Bound states of a network with eleven attractive vertices and four leads

The wires are AB, AC, AD, BE, EF, FI, GH, IJ, JK, JL, LM of length 1; CM, EG, KN of length 2. Half-infinite leads start at C, D, E and L. A continuous ψ has the energy ∫ψ′² + Σαψ(vertex)², with α = −3/2 at A, D, F, K and N; α = −1 at I and M; α = −1/2 at B, E, G and J; α = 0 at C, H and L. Count the levels λ = −κ² below the continuum, and bound them.

Bounds on λ and κ are rounded outwards (lower ones down, upper ones up), and for the supersolution κ coth κℓ is rounded down and κ/sinh κℓ up. Percentages and factors come from the printed bounds, and are rounded up.

For given vertex values, named after the vertices, the least energy is approached with ψ linear on the wires and nearly constant on the leads:

3A²/2 + 3B²/2 + 3C²/2 − D²/2 + 2E² + F²/2 + G² + H² + I² + 5J²/2 + 2L² + M²/2 − N² − 2AB − 2AC − 2AD − 2BE − CM − 2EF − EG − 2FI − 2GH − 2IJ − 2JK − 2JL − KN − 2LM
= −(1/2)(D + 2A)² + (H − G)² − (N + K/2)² + (1/4)(K − 4J)² + (7/2)(A − 2B/7 − 2C/7)² + (17/14)(B − 4C/17 − 14E/17)² + (39/34)(C − 8E/39 − 17M/39)² + (1/2)(F − 2E − 2I)² − (I + 2E + J)² − (1/2)(J − 4E + 2L)² + 4(L − E − M/4)² + (5/156)(M − 172E/5)² − (154/5)(E + 5G/308)² + (5/616)G².

With five negative squares, there are exactly five negative levels.

Cutting every wire at its midpoint lowers all levels, and forcing ψ = 0 at a vertex's neighbours raises the lowest. Either way, each attractive vertex is left at the centre of a star, whose κ solves one equation.

vertex | cut star | pinned star
A | κ[3 tanh(κ/2)] = 3/2, κ ≤ 1.044 | unbound: Σ1/ℓ = 3 ≥ 3/2
B | κ[2 tanh(κ/2)] = 1/2, κ ≤ 0.723 | unbound: Σ1/ℓ = 2 ≥ 1/2
D | κ[1 + tanh(κ/2)] = 3/2, κ ≤ 1.021 | κ[1 + coth(κ)] = 3/2, κ ≥ 0.437
E | κ[1 + 2 tanh(κ/2) + tanh(κ)] = 1/2, κ ≤ 0.311 | unbound: Σ1/ℓ = 5/2 ≥ 1/2
F | κ[2 tanh(κ/2)] = 3/2, κ ≤ 1.307 | unbound: Σ1/ℓ = 2 ≥ 3/2
G | κ[tanh(κ/2) + tanh(κ)] = 1/2, κ ≤ 0.602 | unbound: Σ1/ℓ = 3/2 ≥ 1/2
I | κ[2 tanh(κ/2)] = 1, κ ≤ 1.044 | unbound: Σ1/ℓ = 2 ≥ 1
J | κ[3 tanh(κ/2)] = 1/2, κ ≤ 0.586 | unbound: Σ1/ℓ = 3 ≥ 1/2
K | κ[tanh(κ/2) + tanh(κ)] = 3/2, κ ≤ 1.133 | unbound: Σ1/ℓ = 3/2 ≥ 3/2
M | κ[tanh(κ/2) + tanh(κ)] = 1, κ ≤ 0.888 | unbound: Σ1/ℓ = 3/2 ≥ 1
N | κ[tanh(κ)] = 3/2, κ ≤ 1.622 | κ[coth(2κ)] = 3/2, κ ≥ 1.49

So −2.64 ≤ λ₁ ≤ −2.22.

For given vertex values, the least energy plus κ²∫ψ² is a quadratic form. Its matrix Q has the diagonal α + κ×(leads) + Σκ coth κℓ and the off-diagonals −κ/sinh κℓ. At κ = 1.51, (κ coth κℓ, κ/sinh κℓ) is (1.664, 0.702) for ℓ = 1; (1.517, 0.148) for ℓ = 2. Rounded down and applied to (1, 1, 1, 1, 1, 1, 1, 1, 1, 2, 6, 1, 1, 53), Q gives

A: 3.492×1 − 0.702×(1 + 1 + 1) = 1.386
B: 2.828×1 − 0.702×(1 + 1) = 1.424
C: 4.691×1 − 0.702×1 − 0.148×1 = 3.841
D: 1.674×1 − 0.702×1 = 0.972
E: 5.855×1 − 0.702×(1 + 1) − 0.148×1 = 4.303
F: 1.828×1 − 0.702×(1 + 1) = 0.424
G: 2.681×1 − 0.148×1 − 0.702×1 = 1.831
H: 1.664×1 − 0.702×1 = 0.962
I: 2.328×1 − 0.702×(1 + 2) = 0.222
J: 4.492×2 − 0.702×(1 + 6 + 1) = 3.368
K: 1.681×6 − 0.702×2 − 0.148×53 = 0.838
L: 4.838×1 − 0.702×(2 + 1) = 2.732
M: 2.181×1 − 0.148×1 − 0.702×1 = 1.331
N: 0.017×53 − 0.148×6 = 0.013

Such a positive vector with no negative row (a supersolution) makes Q positive semidefinite, so λ₁ ≥ −2.2801. In general Q has one negative pivot for each level below −κ². Take the pivots from A to N.

At κ = 1.507 they are 3.49, 2.68, 4.54, 1.52, 5.66, 1.74, 2.67, 1.48, 2.04, 4.25, 1.56, 4.71, 2.07, 0.00016, and at 1.506 the negative one is N's −0.00087, so −2.2711 ≤ λ₁ ≤ −2.2680.
At κ = 0.877 they are 2.23, 1.64, 2.63, 0.130, 2.94, 0.724, 1.63, 0.766, 0.399, 1.28, 0.067, −2.73, 1.88, 0.041, and at 0.876 the negative ones are L's −4.9 and N's −0.064, so −0.7692 ≤ λ₂ ≤ −0.7673.
At κ = 0.82 they are 2.14, 1.55, 2.45, −0.018, 6.74, 0.810, 1.58, 0.706, 0.436, 1.30, −0.019, 22.9, 0.859, 0.050, and at 0.819 the negative ones are D's −0.021, K's −0.052 and N's −0.11, so −0.6724 ≤ λ₃ ≤ −0.6707.
At κ = 0.485 they are 1.73, 1.12, 1.42, −1.17, 2.25, 0.243, 1.00, 0.156, −6.26, 2.88, −0.096, 3.39, 0.373, 0.0021, and at 0.484 the negative ones are D's −1.2, I's −6.4, K's −0.098 and N's −0.0076, so −0.23523 ≤ λ₄ ≤ −0.23425.
At κ = 0.23 they are 1.55, 0.902, 0.706, −2.97, 1.56, −0.093, 1.91, 0.503, 0.338, −0.351, 2.85, 2.32, −0.024, 0.048, and at 0.229 the negative ones are D's −3.0, F's −0.095, J's −0.45, M's −0.025 and N's −0.055, so −0.05290 ≤ λ₅ ≤ −0.05244.

Against those upper bounds, κ² of the deepest cut stars overstates the binding energies by at most 17%, a factor of 2.3, 92%, a factor of 4.7 and a factor of 21, and the supersolution, with κ set just above the numerical ground state's, overstates the first by at most 0.54%.